Beyond T2 with three-electron density matrices: chlorous acid (HOClO) with its H–O1–Cl–O2 dihedral at 90°, (6e, 6o)

The model geometry is C1, with these bond lengths in Å: Cl–O1 1.72; Cl–O2 1.52; O1–H 0.97. Angles: O2–Cl–O1 114°, H–O1–Cl 104°. Dihedral: H–O1–Cl–O2 75°. From there the two halves turn rigidly about Cl–O1, until the dihedral H–O1–Cl–O2 is 90°. H is the Coulomb Hamiltonian of 6 electrons in the 6 natural orbitals of a singlet CASSCF/def2-SVP solution, with 14 inner orbitals kept full. This finite model is defined by its integrals in double precision, and its lower bounds say nothing about the continuum.

Orbitals (main atomic weights):
1: σ(O1–H); O1 2p 65%, H 1s 29%
2: σ(Cl–O2); O2 2p 56%, Cl 3p 39%
3: mixed; O2 2p 73%, O1 2p 16%
4: σ*(Cl–O1); Cl 3p 34%, O1 2p 22%, O2 2p 22%, non-valence 14%
5: σ*(Cl–O2); Cl 3p 42%, O2 2p 37%
6: σ*(O1–H); H 1s 60%, O1 2p 23%

The determinant Φ with occupations |222000⟩ lies at −609.2796 hartree. E is H's lowest singlet eigenvalue, in millihartree (mEh) from there, and −E will be called the correlation energy. How much of the gap that the two-electron conditions leave do the four three-electron conditions close, and which of them matter?

Energy bounds are rounded outwards (lower ones down, upper ones up). The gaps and percentages that follow come from the printed numbers.

⟨H⟩ is linear in the one- and two-electron density matrices (the moments), so its minimum under conditions that every state obeys is a lower bound, here certified in interval arithmetic. The minimizing moments are called the optimum. With annihilators a, occupations n = a†a and their total N, ⟨B†B⟩ ≥ 0 for any linear combination B of monomials aa (D), a†a† (Q) or a†a (G). For aaa (T1) or a†aa (T2), the three-electron terms cancel in ⟨B†B + BB†⟩ ≥ 0. The moments are spin-invariant, and obey the sum rules ⟨X(N − 6)⟩ = ⟨XS_z⟩ = 0 for X = 1 or a†a.

Full CI (175 singlet functions) gives a state Ψ with the leading weights |222000⟩ 0.939, |220200⟩ 0.022, |211110⟩ 0.016, |202020⟩ 0.0099, |022002⟩ 0.0093, |121101⟩ 0.0012. Ψ proves E ≤ −101.2937 and is numerically exact, so a lower bound's gap to that is its own slack. With two-electron moments alone:
conditions | E ≥ | gap | gap over −E | seconds
DQG | −105.32 | 4.0263 | 4.0% | 0.2
DQG+T1 | −103.253 | 1.9593 | 1.9% | 0.4
DQG+T1+T2 | −101.728 | 0.4343 | 0.43% | 1.9

T1 and T2 each ask only that a sum of two squares be positive. With three-electron moments as further unknowns, each square can be held positive alone: ⟨B†B⟩ ≥ 0 for B of type aaa (D3) and a†a†a† (Q3), which add up to T1, and a†aa (E3) and a†a†a (F3), which add up to T2. The sum rules, now also with X = a†a†aa, tie the 20 electron triples to the 15 pairs. The unknowns grow from 372 to 3,067, and the new conditions are matrices of these sizes.
operators | size
D3, Q3, spin 1/2 | 70
D3, Q3, spin 3/2 | 20
E3, F3, spin 1/2 | 216
E3, F3, spin 3/2 | 90

Each line below adds some of them to DQG+T1+T2. An eigenvalue is the least value of a condition's mean square over B with coefficients of norm 1, and the last column has those below −10⁻⁵ of the conditions left out, at the optimum found. That optimum is uncertified. Its three-electron moments do not enter ⟨H⟩ and need not be unique, so one violated inequality can sometimes be mended at no cost, even where the whole condition cannot.
added | E ≥ | gap over −E | share of the DQG+T1+T2 gap closed | seconds | eigenvalues
D3 and Q3 | −101.728 | 0.43% | 0% | 26 | E3 −0.0033, F3 −0.0035
E3 | −101.2989 | 0.0051% | 99% | 30 | Q3 −0.00021, F3 −0.00033
F3 | −101.2986 | 0.0048% | 99% | 31 | D3 −0.00020, E3 −0.00025
E3 and F3 | −101.2955 | 0.0018% | 99.6% | 40 | –
all four | −101.2954 | 0.0017% | 99.6% | 42 | –

With D3 and Q3, the optimum violates F3, for example on orbitals 2 [σ(Cl–O2)], 3 [mixed], 4 [σ*(Cl–O1)] and 5 [σ*(Cl–O2)]. Take B₁ = a†₄↑a†₄↓a₃↓, B₂ = a†₄↑a†₅↑a₂↑ and B₃ = a†₂↓a†₄↑a₅↓.
rounded mean of | Ψ | optimum
B₁†B₁ = n₃↓(1−n₄↑)(1−n₄↓) = n₃↓ − n₃↓n₄↑ − n₃↓n₄↓ + n₃↓n₄↑n₄↓ | 0.95841 | 0.95834
B₂†B₂ = n₂↑(1−n₄↑)(1−n₅↑) | 0.95204 | 0.95150
B₃†B₃ = (1−n₂↓)(1−n₄↑)n₅↓ | 0.01295 | 0.01334
B₁†B₂ = −(1−n₄↑)a†₃↓a†₅↑a₄↓a₂↑ | 0.00538 | 0.00510
B₁†B₃ = (1−n₄↑)a†₂↓a†₃↓a₅↓a₄↓ | 0.05257 | 0.05406
B₂†B₃ = −(1−n₄↑)a†₂↑a†₂↓a₅↓a₅↑ | 0.09719 | 0.09989
For B = B₁ + 2B₂ − 18B₃, the last column gives ⟨B†B⟩ = 0.95834 + 4×0.95150 + 324×0.01334 + 4×0.00510 − 36×0.05406 − 72×0.09989 = −0.03134, against 0.09369 in Ψ. T2 lets this pass, because the optimum's ⟨BB†⟩ is about 8.0, which makes up for it. Imposing this 3×3 block alone gains next to nothing.

The optima can be compared with Ψ. In this selection, n with no arrow counts both spins, and S is an orbital's spin.
rounded mean of | Ψ | all four | DQG+T1+T2 | DQG
n₁ | 1.979 | 1.979 | 1.978 | 1.977
n₂ | 1.961 | 1.961 | 1.960 | 1.957
n₃ | 1.935 | 1.935 | 1.935 | 1.930
n₄ | 0.065 | 0.065 | 0.065 | 0.070
n₅ | 0.040 | 0.040 | 0.041 | 0.043
n₆ | 0.021 | 0.021 | 0.021 | 0.022
a†₄↑a†₄↓a₃↓a₃↑ | −0.147 | −0.147 | −0.146 | −0.157
a†₅↑a†₅↓a₂↓a₂↑ | −0.102 | −0.102 | −0.104 | −0.111
a†₆↑a†₆↓a₁↓a₁↑ | −0.098 | −0.098 | −0.099 | −0.099
S₃·S₄ | −0.012 | −0.012 | −0.012 | −0.011
S₂·S₅ | −0.012 | −0.012 | −0.011 | −0.012

So −101.2954 ≤ E ≤ −101.2937. The three-electron conditions divide the gap by about 0.4343/0.0017 = 255, for 22 times the run time.